Density-matrix conditions for oxamide in the Hubbard model

The molecule is C₂H₄N₂O₂, with the SMILES NC(=O)C(N)=O. Its six heavy atoms, numbered in that order, have one π orbital each, and the five bonds are 1–2–3, 4–5, 2–4 and 4–6. The Hamiltonian is H = −t Σ hᵢⱼ + Σ εᵢnᵢ + U Σ nᵢ↑nᵢ↓, where hᵢⱼ = Σσ (c†ᵢσ cⱼσ + h.c.) hops along a bond. Here t = 1 and U = 4, so energies are in units of t. The site energy εᵢ is −3.5 on nitrogens 1 and 5, −1 on oxygens 3 and 6, and 0 elsewhere.

We bound E₀, the lowest energy of this finite lattice model with eight π electrons and any spin, by minimizing ⟨H⟩ under conditions that every two-electron density matrix obeys. The dual solutions are verified in interval arithmetic.

Bounds are rounded outwards (lower ones down, upper ones up). Gaps, gains and their percentages come from the printed numbers, and those marked ≤ are rounded up.

The Hückel levels are −3.893, −3.729, −1.754, −1.355, 0.146 and 1.584, so eight free electrons close a shell below a gap of 1.501. The best determinant found, which breaks spin symmetry with |n↑ − n↓| up to 0.81, gives E₀ ≤ −10.0880 and a numerical eigenvector of spin 0 over 225 determinants gives E₀ ≤ −10.6615, a correlation energy of 0.5735.

Averaged over spin rotations and the symmetry (1↔5, 2↔4, 3↔6), the one- and two-electron density matrices have 201 distinct entries, which fix ⟨H⟩ and are tied by ⟨Σnᵢ⟩ = 8 and ⟨c†c(Σnᵢ − 8)⟩ = 0. Condition D asks for ⟨A†A⟩ ≥ 0 for every combination A of products cc, which gives blocks of 21 singlet and 15 triplet pairs. Alone, it lets all 28 electron pairs take the ground state of two electrons with the one-body terms divided by 7. That energy is at least −1.0896 for a singlet and −1.0889 for a triplet, so E₀ ≥ 28×(−1.0896) = −30.5088. This puts 4.44 electrons in one orbital.

Q does the same for c†c†, and G for c†c less a constant, with 36 charge and 36 spin operators. T1 and T2 ask for ⟨A†A + AA†⟩ ≥ 0 with A made of ccc or of c†cc, in which three-electron terms cancel; T2 has 216 spin-½ and 90 spin-3/2 operators. Symmetry splits the blocks further.

conditions | largest block | seconds | E₀ ≥ | gap/correlation energy
DQ | 12 | 0.2 | −11.154 | 86%
DG | 18 | 0.3 | −10.943 | 49%
DQG | 18 | 0.3 | −10.7013 | 6.9%
DQG + T1 | 35 | 0.6 | −10.6688 | 1.3%
DQG + T2 terms within a bond | 18 | 0.3 | −10.7013 | 6.9%
DQG + T2 terms on any two atoms | 48 | 0.6 | −10.6746 | 2.3%
DQG + T1 + T2 | 108 | 3.4 | −10.6627 | 0.21%

The optima found violate the missing conditions by these lowest eigenvalues, for A with a unit vector of coefficients over distinct products of spin orbitals.

optimum | Q (singlet, triplet) | G (charge, spin) | T1 (spin ½, 3/2) | T2 (spin ½, 3/2)
D | −3.0, −3.0 | −12, −13 | −3.0, −3.0 | −13, −13
DQ | imposed | −0.21, −0.20 | −0.11, −0.085 | −0.28, −0.21
DG | −0.094, −0.021 | imposed | −0.058, −0.028 | −0.080, −0.048
DQG | imposed | imposed | −0.014, −0.0070 | −0.023, −0.019
DQG + T1 | imposed | imposed | imposed | −0.0023, −0.0018

A most violated T2 operator at the DQG optimum has 13%, 64% and 23% of its weight on one, two and three atoms. Of the 0.0386 that T1 and T2 gain together, T1 alone brings 84% and T2 within bonds 0%. Taking one block out of DQG lowers its unrounded bound by 0.209 for Q's singlets, 0.072 for G's spin block, 0.025 for G's charge block, 0.013 for D's singlets and 0.002 for Q's triplets, and by under 0.001 for D's triplets. Some of the uncertified optimal moments compare with the symmetry-averaged trial state's as follows.

moment | DQ | DQG | all five | trial state
⟨n₁⟩ | 1.898 | 1.903 | 1.902 | 1.902
⟨n₂⟩ | 0.977 | 0.965 | 0.962 | 0.962
⟨n₃⟩ | 1.125 | 1.132 | 1.136 | 1.136
⟨n₁↑n₁↓⟩ | 0.898 | 0.903 | 0.902 | 0.903
⟨n₂↑n₂↓⟩ | 0.078 | 0.106 | 0.110 | 0.110
⟨n₃↑n₃↓⟩ | 0.156 | 0.168 | 0.174 | 0.174
⟨h₁₂⟩ | 0.606 | 0.607 | 0.615 | 0.614
⟨h₂₃⟩ | 1.461 | 1.315 | 1.353 | 1.355
⟨h₂₄⟩ | 0.538 | 0.694 | 0.633 | 0.630
⟨S₁·S₂⟩ | −0.050 | −0.033 | −0.033 | −0.033
⟨S₂·S₃⟩ | −0.729 | −0.470 | −0.481 | −0.482
⟨S₂·S₄⟩ | −0.114 | −0.142 | −0.107 | −0.107
natural occupation 3 | 1.831 | 1.834 | 1.826 | 1.826
natural occupation 4 | 1.831 | 1.694 | 1.724 | 1.725
natural occupation 5 | 0.177 | 0.327 | 0.300 | 0.299
natural occupation 6 | 0.169 | 0.154 | 0.155 | 0.155

As the electron number N varies, the first three rungs give these lower bounds.

N | best determinant | trial spin | E₀ ≤ | DQ | DG | DQG | last gap/correlation energy
6 | −12.156 | 0 | −12.633 | −13.329 | −13.074 | −12.775 | 30%
7 | −11.354 | 1/2 | −11.841 | −12.516 | −12.507 | −12.000 | 33%
8 | −10.0880 | 0 | −10.6615 | −11.154 | −10.943 | −10.7013 | 6.9%
9 | −7.211 | 1/2 | −7.696 | −7.989 | −8.395 | −7.769 | 15%
10 | −4.05077 | 0 | −4.34979 | −4.34980 | −4.817 | −4.34980 | ≤0.01%